Sturmian bounds for LiH₃⁵⁺ as a trigonal pyramid

Nuclei 1–3 (charge 1) are at height z = 0, 1.8 from the z axis, at azimuths 0°, 120° and 240°; nucleus 4 (charge 3) is at (0,0,1.8). They are held fixed. An electron in ℝ³, at distances r₁, …, r₄ from them, has H = −½Δ − 1/r₁ − 1/r₂ − 1/r₃ − 3/r₄ in atomic units. We enclose its ground energy E.

Bounds are rounded outwards (lower ones down, upper ones up), and the ratios Mv/v up for E's lower bound and down for its upper one. Gaps and percentages of −E come from the printed bounds.

The point group C₃v makes the sites within {1–3} equivalent. The table gives the distances Rᵢⱼ, the potential of the other charges Zⱼ, and ⟨H⟩ (rounded up) in each nucleus's own 1s orbital. Distances, overlaps and matrices are shown rounded, but used unrounded.
site | to 1 | to 2 | to 3 | to 4 | Σ Zⱼ/Rᵢⱼ | 1s energy
1 | 0 | 3.12 | 3.12 | 2.55 | 1.82 | −2.28
4 | 2.55 | 2.55 | 2.55 | 0 | 1.18 | −5.67
Site 4 gives E ≤ −5.67, and merging all 6 units of charge gives E ≥ −18.

In the inner product of −½Δ + k²/2, k/rᵢ = Σₙ Pᵢₙ/n, where Pᵢₙ projects on the n² Sturmians of shell n about site i (hydrogen orbitals, all with exponent k). So H ≥ −k²/2 exactly when K = Σ ZᵢPᵢₙ/n is at most k (Birman–Schwinger). Past shell N, replacing 1/n by 1/(N+1) raises K and gives a lower bound on E, while replacing it by 0 gives an upper bound. As Σₙ Pᵢₙ = 1, either leaves a finite matrix.

For N = 1, K ≤ 3 + ½Σ ZᵢPᵢ₁, and that sum's nonzero eigenvalues are those of Mᵢⱼ = S(Rᵢⱼ)Zⱼ, with the overlap S(R) = (1+kR)e^(−kR). For a positive v, the top one lies between the least and greatest (Mv)ᵢ/vᵢ (Collatz–Wielandt). At k = 4.6, S(2.55) = 0.00010 and the rest are under 0.0005. With v = 1 the greatest ratio is 3.001. So K ≤ 3 + 3.001/2 ≤ 4.6, and E ≥ −10.58.
For the upper bound, K ≥ Σ ZᵢPᵢ₁. At k = 2.95, S(2.55) = 0.0047 and S(3.12) = 0.0010. With v = 1 on {4} alone the least ratio is 3.000. So K reaches 3.000 ≥ 2.95, and E ≤ −4.35125.

More shells, with k tuned, give these bounds in interval arithmetic. Only functions invariant under C₃v are needed, as the ground state is positive.
N | functions | tail 6/(N+1) | lower | upper | gap/(−E) | time
1 | 2 | 3 | −10.2 | −4.5 | 101% | 30 ms
2 | 7 | 2 | −8.01 | −4.50 | 62% | 20 ms
3 | 16 | 3/2 | −7.04 | −4.54 | 44% | 20 ms
4 | 31 | 6/5 | −6.50 | −4.71 | 32% | 30 ms
6 | 83 | 6/7 | −6.01 | −5.23 | 14% | 40 ms
8 | 174 | 2/3 | −5.85 | −5.44 | 7.3% | 80 ms
12 | 514 | 6/13 | −5.75 | −5.59 | 2.8% | 0.4 s
16 | 1137 | 6/17 | −5.713 | −5.635 | 1.4% | 2.8 s
19 | 1841 | 3/10 | −5.702 | −5.651 | 0.90% | 6.9 s
From N = 12 to 19 the gap falls like N^−2.5. At N = 19 the printed upper bound still doesn't beat site 4's single orbital, −5.67. An uncertified Ritz calculation in 217 Gaussians gives −5.682.

A cut only misprices the weight beyond it. Here, uncertified, are the N = 19 trial state's weights ⟨Pᵢₙ⟩ in percent, the Gaussians' ⟨1/rᵢ⟩ = −∂E/∂Zᵢ, and the same derivative of the N = 2 lower bound.
site | n=1 | 2 | 3 | 4 | 5 | 6 | 7 | 8 | n>8 | ⟨1/rᵢ⟩ | at N=2
1 | <0.1 | 0.1 | 0.8 | 4.8 | 14.3 | 19.1 | 12.1 | 8.7 | 40.1 | 0.395 | 1.33
4 | 98.3 | 1.7 | <0.1 | <0.1 | <0.1 | <0.1 | <0.1 | <0.1 | <0.1 | 3.00 | 4.00
So ⟨−½Δ⟩ ≈ −5.682 + 3×0.395 + 3×3.00 ≈ 4.5. Cutting only some sites from 12 shells to 2 drops the lower bound from −5.745 to −8.001 for {1–3} (40% of −E) and −5.745 for {4} (the same to these digits).

Changing the charge of {4}, at N = 12:
charge | E
0.75 | [−1.6720, −1.6687]
1.5 | [−2.365, −2.350]
2.25 | [−3.747, −3.680]
3 | [−5.75, −5.59]
3.75 | [−8.33, −8.04]
4.5 | [−11.49, −11.04]
E is concave in it, with slope −⟨1/r₄⟩. So the chords from 3 to 2.25 and 3.75 prove 2.4 ≤ ⟨1/r₄⟩ ≤ 3.66.